The terms of spin 0 of i⁸ with a reversed quadrupole force: a test of Hund's first rule by pair counting

Eight electrons occupy the 26 states of one l = 6 shell, without spin–orbit coupling. With n_λ the number of pairs of orbital angular momentum λ,
H = 100 n₀ − 60 n₁ − 38 n₂ − 68 n₃ − 30 n₄ − 29 n₅ + 14 n₆ + 19 n₇ + 50 n₈ + 34 n₉ + 39 n₁₀ − 26 n₁₁ − 34 n₁₂,
scaled and rounded from Coulomb repulsion on a sphere's surface, with the monopole part dropped and the quadrupole part reversed. Bound E, the lowest of the 5,893 terms of spin 0, and compare it with the term that Hund's rules pick.

Bounds are rounded outwards (lower ones down, upper ones up), the certificate's collected terms down, and the distance to Hund's term down. Gaps and percentages come from the printed numbers.

Hund's term ⁹Z occurs once and contains the determinant with m = 6, 5, 4, 3, 2, 1, 0, −1 up. That has n₁ = 9/13, n₃ = 21/13, n₅ ≈ 2.98, n₇ ≈ 4.83, n₉ ≈ 7.27 and n₁₁ ≈ 10.62, so, from the unrounded numbers, E(⁹Z) ≈ −175.14. Likewise m = 6, 5, 4, 3 up and m = 6, 5, 4, 3 down is a ¹(L = 36) state with n₆ ≈ 0.260, n₇ ≈ 1.67, n₈ = 21/19, n₉ = 87/17, n₁₀ ≈ 2.69, n₁₁ = 213/19 and n₁₂ ≈ 5.95, so, from the unrounded numbers, E ≤ −124.3.

Minimizing ⟨H⟩ over mean n_λ ≥ 0, under conditions that every state obeys, bounds E from below. Of the 28 pairs, spin 0 makes Y = n₁ + n₃ + n₅ + n₇ + n₉ + n₁₁ = S(S + 1)/2 + 3·8·6/8 = 18 triplets. So E ≥ −1604.0, at n₂ = 10 and n₃ = 18. The squares of the charge and spin multipoles of rank k ≤ 12 can't be negative: G_k = 8 + 2 Σ R_k n_λ ≥ 0 and G′_k = 24 + 2 (Σ_(λ odd) − 3 Σ_(λ even)) R_k n_λ ≥ 0, with the 6j symbol R_k = 13(−1)^λ{6 6 λ; 6 6 k}. With v particles unpaired (the seniority), the quasi-spin Casimir gives n₀ = (8 − v)(20 − v)/52. The levels divide into 1 with v = 0, 6 with v = 2, 117 with v = 4, 1,046 with v = 6 and 4,723 with v = 8, so n₀ ≤ 40/13.

Each step imposes the violated condition that raises the bound most. Only the closest runners-up are named, and bounds come from the unrounded minima.
1. G₁ = 8 − (42 n₀ + 41 n₁ + 39 n₂ + 36 n₃ + 32 n₄ + 27 n₅ + 21 n₆ + 14 n₇ + 6 n₈ − 3 n₉ − 13 n₁₀ − 24 n₁₁ − 36 n₁₂)/21 is −290/7 there. Imposing G₁ ≥ 0 gives E ≥ −1480.0, at n₃ = 16, n₁₁ = 2 and n₁₂ = 10. In its place, G₆ (which was −11) would give −1557.6, G₈ (which was −8.4) would give −1569.3 and G′₁₂ (which was −28) would give −1574.5.
2. G′₁ = 24 + (126 n₀ − 41 n₁ + 117 n₂ − 36 n₃ + 96 n₄ − 27 n₅ + 63 n₆ − 14 n₇ + 18 n₈ + 3 n₉ − 39 n₁₀ + 24 n₁₁ − 108 n₁₂)/21 is −368/7 there. Imposing G′₁ ≥ 0 gives E ≥ −1301.6, at n₂ = 92/25, n₃ = 57/5, n₁₁ = 33/5 and n₁₂ = 158/25. In its place, G₁₂ (which was −4.6) would give −1381.0, G′₃ (which was −9.8) would give −1396.0 and G₆ (which was −6.7) would give −1440.7.
3. G₆ = 8 + (14212 n₀ + 7106 n₁ − 1938 n₂ − 6460 n₃ − 3800 n₄ + 2451 n₅ + 5253 n₆ + 1086 n₇ − 4710 n₈ − 2365 n₉ + 5797 n₁₀ − 2904 n₁₁ + 484 n₁₂)/7106 is −5.63 there. Imposing G₆ ≥ 0 gives E ≥ −1268.4, at n₁ ≈ 2.89, n₂ = 92/25, n₃ ≈ 8.27, n₁₁ ≈ 6.84 and n₁₂ = 158/25. In its place, G₃ (which was −2.8) would give −1283.0.
4. G₃ = 8 − (308 n₀ + 264 n₁ + 184 n₂ + 83 n₃ − 19 n₄ − 100 n₅ − 140 n₆ − 126 n₇ − 58 n₈ + 44 n₉ + 132 n₁₀ + 121 n₁₁ − 121 n₁₂)/154 is −6.2 there. Imposing G₃ ≥ 0 gives E ≥ −1199.4, at n₁ ≈ 2.77, n₃ ≈ 7.37, n₄ = 69/17, n₅ ≈ 1.20, n₁₁ ≈ 6.65 and n₁₂ = 101/17. In its place, G′₂ (which was −2.1) would give −1260.8.
5. G′₃ = 24 + (924 n₀ − 264 n₁ + 552 n₂ − 83 n₃ − 57 n₄ + 100 n₅ − 420 n₆ + 126 n₇ − 174 n₈ − 44 n₉ + 396 n₁₀ − 121 n₁₁ − 363 n₁₂)/154 is −4.7 there. Imposing G′₃ ≥ 0 gives E ≥ −1196.0, at n₁ ≈ 2.31, n₂ = 72/77, n₃ ≈ 7.44, n₄ ≈ 3.03, n₅ ≈ 1.71, n₁₁ ≈ 6.54 and n₁₂ ≈ 6.04. In its place, G₁₂ (which was −1.1) would give −1196.8.
Now all 25 hold. For a certificate, subtract the conditions with rounded multipliers, collect terms, and give all 28 pairs the lowest coefficient:
H ≥ H − 8.552 G₁ − 4.838 G′₁ − 14 G₆ − 12.5 G₃ − 0.7149 G′₃ − 7.679 (Y − 18)
≥ −275.464 + 80.786 n₀ − 32.883 n₁ − 32.882 n₂ − 32.876 n₃ − 32.876 n₄ − 32.874 n₅ − 11.726 n₆ + 7.295 n₇ + 53.676 n₈ + 32.843 n₉ + 40.145 n₁₀ − 32.878 n₁₁ − 32.870 n₁₂
≥ −275.464 − 28·32.883 ≥ −1196.2. The unrounded certificate, which isn't printed, proves the stronger −1196.0.

The best S = 0 vector in 21,773 determinants, with n_λ ≈ 0.23, 2.79, 1.24, 3.67, 1.39, 4.39, 0.99, 1.02, 0.22, 0.13, 0.97, 6.00, 4.96, gives E ≤ −849.2. Its excess of 347.0 over −1196.2 comes from the certificate's terms (multiplier times value in the unrounded state), led by 14·7.70 for G₆ (31%), 73.028·0.968 for n₁₀ (20%), 40.178·1.02 for n₇ (12%), 12.5·2.46 for G₃ (9%) and 113.669·0.226 for n₀ (7%). The linear program (5 ms) leaves a gap of 51% of 674.0, that vector's distance to ⁹Z. For O cubic in the fermion operators, O†O + OO† ≥ 0 has no three-body part. These T1 and T2 conditions (0.3 s) raise the bound to −959.8 (gap 16%).
So −784.7 ≤ E − E(⁹Z) ≤ −674.0, with the lower bound from the run with T1 and T2, whose own certificate isn't printed. The trial state proves that ⁹Z isn't the ground term.

Lower and upper bounds on the lowest term of each spin, measured from ⁹Z:
S | how many | linear program | + T1, T2 | at most
4 | 73 | −467.1 | −321.4 | −248.0
3 | 1,015 | −849.6 | −578.9 | −318.1
2 | 4,942 | −994.0 | −716.8 | −539.4
1 | 9,850 | −1012.7 | −781.2 | −600.2
0 | 5,893 | −1020.9 | −784.7 | −674.0
These bounds leave S = 2, 1 or 0 open for the ground state.